SiF₃ torsion in 1,1,1,2-tetrafluorodisilane: the A–E splitting

The SiF₃ group of 1,1,1,2-tetrafluorodisilane (SMILES F[SiH2][Si](F)(F)F) turns about its Si–Si bond. In cm⁻¹, on 2π-periodic functions,

H = −0.643 d²/dφ² + V, V = 254(1 − cos 3φ)/2 + 8(1 − cos 6φ)/2.

V was fitted to MP2/def2-TZVP energies along a relaxed scan, and F = 0.643 comes from the reduced moment of inertia; the rounded numbers define H.

H mixes the waves exp(imφ) only within a class of m modulo 3. Let E_A and E_E be the lowest levels for m ≡ 0 and m ≡ 1, and bound δ = E_E − E_A. All claims are about this model, not about experiment.

Bounds, including derived ones, are rounded outwards (lower ones down, upper ones up). Widths, ratios and the difference of two Ritz values come from the printed numbers.

With c = cos 3φ, V = 135 − 127c − 8c² ≥ 0. The positive function exp(bc) has local energy Hψ/ψ = V + 5.787(bc − b²(1 − c²)). At b = 3.37 that is 69.27762 − 107.4978c + 57.72238c², least at c = 0.931, so by Barta's inequality both levels are at least 19.228.

In plane waves the diagonal is 0.643m² + 131, and m is coupled to m ± 3 by −63.5 and to m ± 6 by −2. For E_E keep the 7 waves m = −8, −5, −2, 1, 4, 7, 10, whose diagonal entries are 172.152, 147.075, 133.572, 131.643, 141.288, 162.507, 195.3. The lowest eigenvector of this block is about (0.154, 0.351, 0.525, 0.563, 0.437, 0.246, 0.095), and gives E_E ≤ 20.90.

Since V ≥ 0 and E_E ≤ 20.9, on the omitted waves H − E_E is at least the diagonal matrix 0.643m² − 20.9, which is 56.903 at m = −11, 87.767 at m = 13, 105.128 at m = −14 and 143.708 at m = 16, and larger beyond. Eliminating them (a Schur complement) therefore takes at most Σₘ H_am H_mb/(0.643m² − 20.9) from the block, as a matrix in a and b. The corners lose 63.5²/56.903 + 2²/105.128 = 70.900 at m = −8 and 63.5²/87.767 + 2²/143.708 = 45.971 at m = 10; the off-diagonal entries beside them lose 2.23 and 1.45, and the diagonal loses 0.0703 at m = −5 and 0.0456 at m = 7. With 16.07 subtracted from its diagonal, the lowered block has the positive pivots 85.18, 80.21, 64.71, 49.99, 39.30, 35.06, 0.060. So E_E ≥ 16.07.

Keeping more waves of least |m| in each class gives (fewer than 3 do not bound δ, and are left out):

waves | E_A | E_E | δ | width/final δ | time
3 | ≤ 43.1 | ≤ 43.7 | no bound | – | 3 ms
5 | [−36, 26] | [−132, 26] | [−158, 62] | 2.3×10¹¹ | 20 ms
7 | [17.62, 20.75] | [16.07, 20.90] | [−4.7, 3.3] | 8.5×10⁹ | 40 ms
9 | [19.74, 19.96] | [19.67, 19.99] | [−0.29, 0.25] | 5.8×10⁸ | 40 ms
11 | [19.849, 19.862] | [19.846, 19.865] | [−0.016, 0.016] | 3.4×10⁷ | 80 ms
13 | [19.85404, 19.85452] | [19.85392, 19.85472] | [−0.0006, 0.0007] | 1400000 | 100 ms
15 | [19.854192, 19.854206] | [19.854189, 19.854214] | [−1.7×10⁻⁵, 2.2×10⁻⁵] | 42000 | 100 ms
17 | [19.85419612, 19.85419639] | [19.85419605, 19.85419660] | [−3.4×10⁻⁷, 4.8×10⁻⁷] | 870 | 200 ms
19 | [19.8541961789, 19.8541961831] | [19.8541961789, 19.8541961879] | [−5×10⁻⁹, 9×10⁻⁹] | 15 | 200 ms
21 | [19.854196179721, 19.854196179769] | [19.85419618064, 19.85419618076] | [0.87×10⁻⁹, 1.04×10⁻⁹] | 0.18 | 200 ms
23 | [19.85419617972885, 19.85419617972928] | [19.8541961806669, 19.8541961806681] | [9.376×10⁻¹⁰, 9.393×10⁻¹⁰] | 0.0018 | 300 ms
25 | [19.8541961797289100, 19.8541961797289130] | [19.8541961806670913, 19.8541961806670996] | [9.38178×10⁻¹⁰, 9.38190×10⁻¹⁰] | 1.3×10⁻⁵ | 300 ms

With 3 waves the omitted floor, 23.148 at |m| = 6, is not above the rounded upper bound 43.1, so E_A has no Schur bound. Barta's bound misses E_A by 0.63, or 6.7×10⁸ times δ, and the Schur bound overtakes it with 9 waves. The two levels' brackets separate with 21 waves. The difference of two Ritz values is no bound: with 19 waves it is 4.8×10⁻⁹. For 1,1,1,2-tetrafluorodisilane the splitting is 28.125 to 28.127 Hz, 1.46×10⁻⁹ of the free rotor's value 0.643 cm⁻¹.

Changing one thing at a time:

change | waves | E_A | δ | lower end/9.38178×10⁻¹⁰
cos 6φ term dropped | 23 | [18.800, 18.801] | [1.41418×10⁻⁹, 1.41428×10⁻⁹] | 1.51
coefficient 254 lowered to 220 | 23 | [18.590, 18.591] | [5.169×10⁻⁹, 5.170×10⁻⁹] | 5.51
coefficient 254 raised to 290 | 27 | [21.110, 21.111] | [1.721×10⁻¹⁰, 1.722×10⁻¹⁰] | 0.183

Without the term in cos 6φ H is Mathieu's operator with q = 254/5.787 ≈ 43.8915. The deep-well formula 34.722·√(2/π)·q^(3/4)·exp(−4√q) gives 1.464×10⁻⁹, which is 1.04 times the certified 1.41418×10⁻⁹.

Gaps and ratios use the printed bounds unless stated. Intermediate decimals and uncertified values are each rounded from full precision. The final splitting is the row with 25 waves.